Landau levels with both Rashba and Dresselhaus coupling

An electron in the continuum plane has H = ½π² + (σ_xπ_y − σ_yπ_x) + 0.1(σ_xπ_x − σ_yπ_y) + σ_z, with π = p + (−y, x) for a field B = 2, Pauli matrices σ and ħ = m = e = 1. With n the Landau index, the parity (−1)ⁿσ_z is conserved. Enclose E, the lowest Landau level of parity −1.

Bounds, including intermediate ones, are rounded outwards (lower ones down, upper ones up). Relative gaps and percentages come from the printed numbers.

The state (n, σ_z) has energy 2(n + ½) + σ_z. The Rashba term joins (n, ↑) to (n + 1, ↓), with the squared element 2·2·1²(n + 1) = 4(n + 1). The Dresselhaus term joins (n, ↓) to (n + 1, ↑), with 0.04(n + 1). The sector is a chain with energies aᵢ and bonds bᵢ from i to i + 1:
i | n, spin | aᵢ | bᵢ²
0 | 0, ↓ | 0 | 0.04
1 | 1, ↑ | 4 | 8
2 | 2, ↓ | 4 | 0.12
3 | 3, ↑ | 8 | 16
4 | 4, ↓ | 8 | 0.2
5 | 5, ↑ | 12 | 24
6 | 6, ↓ | 12 | 0.28

Completing the square on the lowering operator leaves 1 + 1 − 2 = 0 for ↑ and 1 − 1 − 0.02 = −0.02 for ↓, so H ≥ −0.02.

Cutting the chain gives upper bounds. For lower bounds, Cauchy–Schwarz trades each bond b of the tail for shifts −w and −b²/w of its two sites. If the tail then stays above ε, there are at most as many levels below ε as negative pivots dᵢ = aᵢ − ε − bᵢ²/dᵢ₊₁.

Keep 3 sites, with w alternating between 0.021 and 2.1 from b₂ on. Site 3 becomes 8 − 2.1 − 0.12/0.021 ≥ 0.18571, and site 4 becomes 8 − 0.021 − 16/2.1 ≥ 0.35995. Every two sites these rise by 0.19 and 0.19. At ε = −0.01981:
  d₂ = 4.01981 − 0.021 ≈ 3.99881
  d₁ = 4.01981 − 8/3.99881 ≈ 2.019215
  d₀ = 0.01981 − 0.04/2.019215 ≈ 0.00000032
With no negative pivots, E ≥ −0.01981. The plain cut at ε = −0.01970 has
  d₂ = 4.0197
  d₁ = 4.0197 − 8/4.0197 ≈ 2.0295
  d₀ = 0.0197 − 0.04/2.0295 ≈ −0.0000093
With one negative pivot, E ≤ −0.01970.

Keep 5 sites, with w alternating between 0.021 and 2.1 from b₄ on. Site 5 becomes 12 − 2.1 − 0.2/0.021 ≥ 0.376190476, and site 6 becomes 12 − 0.021 − 24/2.1 ≥ 0.550428571. Every two sites these rise by 0.19 and 0.19. At ε = −0.019804538:
  d₄ = 8.019804538 − 0.021 ≈ 7.9988045
  d₃ = 8.019804538 − 16/7.9988045 ≈ 6.0195056
  d₂ = 4.019804538 − 0.12/6.0195056 ≈ 3.999869346
  d₁ = 4.019804538 − 8/3.999869346 ≈ 2.019739209
  d₀ = 0.019804538 − 0.04/2.019739209 ≈ 0.00000000095
With no negative pivots, E ≥ −0.019804538. The plain cut at ε = −0.019804453 has
  d₄ = 8.019804453
  d₃ = 8.019804453 − 16/8.01980445 ≈ 6.02474334
  d₂ = 4.019804453 − 0.12/6.02474334 ≈ 3.9998865921
  d₁ = 4.019804453 − 8/3.9998865921 ≈ 2.0197477474
  d₀ = 0.019804453 − 0.04/2.0197477474 ≈ −0.00000000033
With one negative pivot, E ≤ −0.019804453.

In exact arithmetic, with gaps relative to the cyclotron energy 2:
sites | first w | lower | upper | relative gap | seconds
1 | 0.02 | −0.021 | 0.001 | 0.011 | 0.03
2 | 2 | −0.021 | −0.009 | 0.0060 | 0.04
3 | 0.021 | −0.01981 | −0.01970 | 5.5e-5 | 0.04
4 | 2.1 | −0.019807 | −0.019780 | 1.4e-5 | 0.03
5 | 0.021 | −0.019804538 | −0.019804453 | 4.3e-8 | 0.04

The eigenstate's weights on sites 0 to 4 are about 0.9854, 0.0097, 0.0048, 1.6e-5 and 4.0e-6 (uncertified). The unrounded weights of all sites give ⟨σ_z⟩ ≈ −0.981. Second-order perturbation theory from site 0 gives 0 − 0.04/4 ≈ −0.01000, which is above the best upper bound by 0.49% of 2.

The first three levels of each parity:
parity | level | lower | upper
+1 | 1 | −0.01001 | −0.01000
+1 | 2 | 2.51373 | 2.51374
+1 | 3 | 4.00948 | 4.00949
−1 | 1 | −0.01981 | −0.01980
−1 | 2 | 1.17501 | 1.17502
−1 | 3 | 3.98023 | 3.98024
The ground level has parity −1, and the first gap lies between 0.00979 and 0.00981, against 2 without spin–orbit coupling.